The one-dimensional soft-Coulomb model of [He–He–H]⁺

Four electrons on a continuous line repel by w(r) = 1/√(r² + 1), in atomic units. Fixed nuclei of charges 2, 2 and 1 at x = −2, 0 and 2 attract each with v(x) = −2/√((x + 2)² + 1) − 2/√(x² + 1) − 1/√((x − 2)² + 1). E is the lowest singlet. Nuclear repulsion is not included.

Bounds, including those on v, orbital energies and Onsager's cost, are rounded outwards (lower ones down, upper ones up). Gaps and the percentage recovered come from the printed numbers.

Cutting the line at ±10 with Neumann conditions can only lower E, and v ≥ −0.531 outside. With one, two, three or four electrons out there, their repulsion dropped and the rest bounded as below, the energy is at least −6.808 − 0.531 = −7.339, −5.338 − 2 × 0.531 = −6.400, −3.007 − 3 × 0.531 = −4.600 or −4 × 0.531 = −2.124. So a lower bound for |x| < 10 holds on the whole line, up to −7.339.

At the nuclei, v(−2) = −2 − 2/√5 − 1/√17 = −3.137, v(0) = −2/√5 − 2 − 1/√5 = −3.342 and v(2) = −2/√17 − 2/√5 − 1 = −2.379. Inside the cuts, orbitals 1 to 4 have energies of at least −3.007, −2.462, −1.922, −1.450. Dropping w gives E ≥ −2 × 3.007 − 2 × 2.462 = −10.938.

Onsager: w is positive definite, so the four electrons with countercharges 1.4, 1.3 and 0.8 at −2, 0 and 2 have energy ≥ 0, self-terms included. In place of their repulsion, v becomes −0.6/√((x + 2)² + 1) − 0.7/√(x² + 1) − 0.2/√((x − 2)² + 1), at a cost of ½(4 + 1.4² + 1.3² + 0.8²)w(0) + 2.86w(2) + 1.12w(4) ≤ 5.696. The new levels inside the cuts give E ≥ −2 × 0.864 − 2 × 0.547 − 5.696 = −8.518, recovering 76% of w's effect (about 3.17).

A preliminary trial state gives E ≤ −7.76. Bazley's inequality w ≥ P[P(w + c)⁻¹P]⁻¹P − c holds for any projection P and shift c > 0. If P keeps the orbital products with energy under the cutoff −7.76 + 6c, all others stay at or above −7.76, and a finite matrix gives the bound. Projected singly, the pairs in the orbitals (1,1,2,2), even or odd under exchange, would trade means for harmonic means:
pair | number | ⟨w⟩ | 1/⟨1/(w + 0.1)⟩ − 0.1
(1,1) even | 1 | 0.717 | 0.651
(1,2) odd | 3 | 0.594 − 0.129 ≈ 0.465 | 0.424
(1,2) even | 1 | 0.594 + 0.129 ≈ 0.723 | 0.656
(2,2) even | 1 | 0.574 | 0.465
First order is about −10.938 + 0.717 + 3 × 0.465 + 0.723 + 0.574 ≈ −7.529. The cutoff −7.16 keeps 121 singlets and gives −7.782. The best trial state's main configurations in the first eight orbitals have these uncertified weights.
orbitals | energy | in that matrix's lowest state | in the best trial state
(1,1,2,2) | −2 × 3.007 − 2 × 2.462 = −10.938 | 0.7509 | 0.7462
(1,1,2,4) | −2 × 3.007 − 2.462 − 1.450 = −9.926 | 0.1192 | 0.1211
(1,2,2,3) | −3.007 − 2 × 2.462 − 1.922 = −9.853 | 0.0712 | 0.0718
(1,1,2,3) | −2 × 3.007 − 2.462 − 1.922 = −10.398 | 0.0356 | 0.0362
(1,1,3,3) | −2 × 3.007 − 2 × 1.922 = −9.858 | 0.0143 | 0.0146
(1,2,3,4) | −3.007 − 2.462 − 1.922 − 1.450 = −8.841 | 0.0015 | 0.0016
(1,1,4,4) | −2 × 3.007 − 2 × 1.450 = −8.914 | 0.0010 | 0.0010
all others | – | 0.0063 | 0.0075

Rayleigh–Ritz with walls at ±10 gives upper bounds, and gaps are relative to w's effect, 3.17.
c | cutoff | Neumann states | lower | upper | gap | time
0.1 | −7.16 | 121 | −7.782 | −7.769 | 0.41% | 0.14 s
0.3 | −5.96 | 358 | −7.7749 | −7.7708 | 0.13% | 0.24 s
0.5 | −4.76 | 864 | −7.7729 | −7.7712 | 0.054% | 0.88 s
With fewer states, Neumann cuts at ±4 give −7.854 inside but only −8.432 outside, and walls there give −7.681. Neumann cuts at ±6 give −7.775 inside and −7.746 outside, and walls there give −7.769. Altogether −7.7729 ≤ E ≤ −7.7712.

Moving the three nuclei gives:
spacings | nuclear repulsion | that plus E
1, 1 | 6w(1) + 2w(2) = 5.1371 | [−3.8219, −3.8191]
1.5, 1.5 | 6w(1.5) + 2w(3) = 3.9607 | [−4.3960, −4.3937]
2, 2 | 6w(2) + 2w(4) = 3.16835 | [−4.6046, −4.6028]
2.5, 2.5 | 6w(2.5) + 2w(5) = 2.6206 | [−4.6465, −4.6431]
3.5, 3.5 | 6w(3.5) + 2w(7) = 1.9312 | [−4.5910, −4.5858]
So along this path the total has a local minimum between (2, 2) and (3.5, 3.5).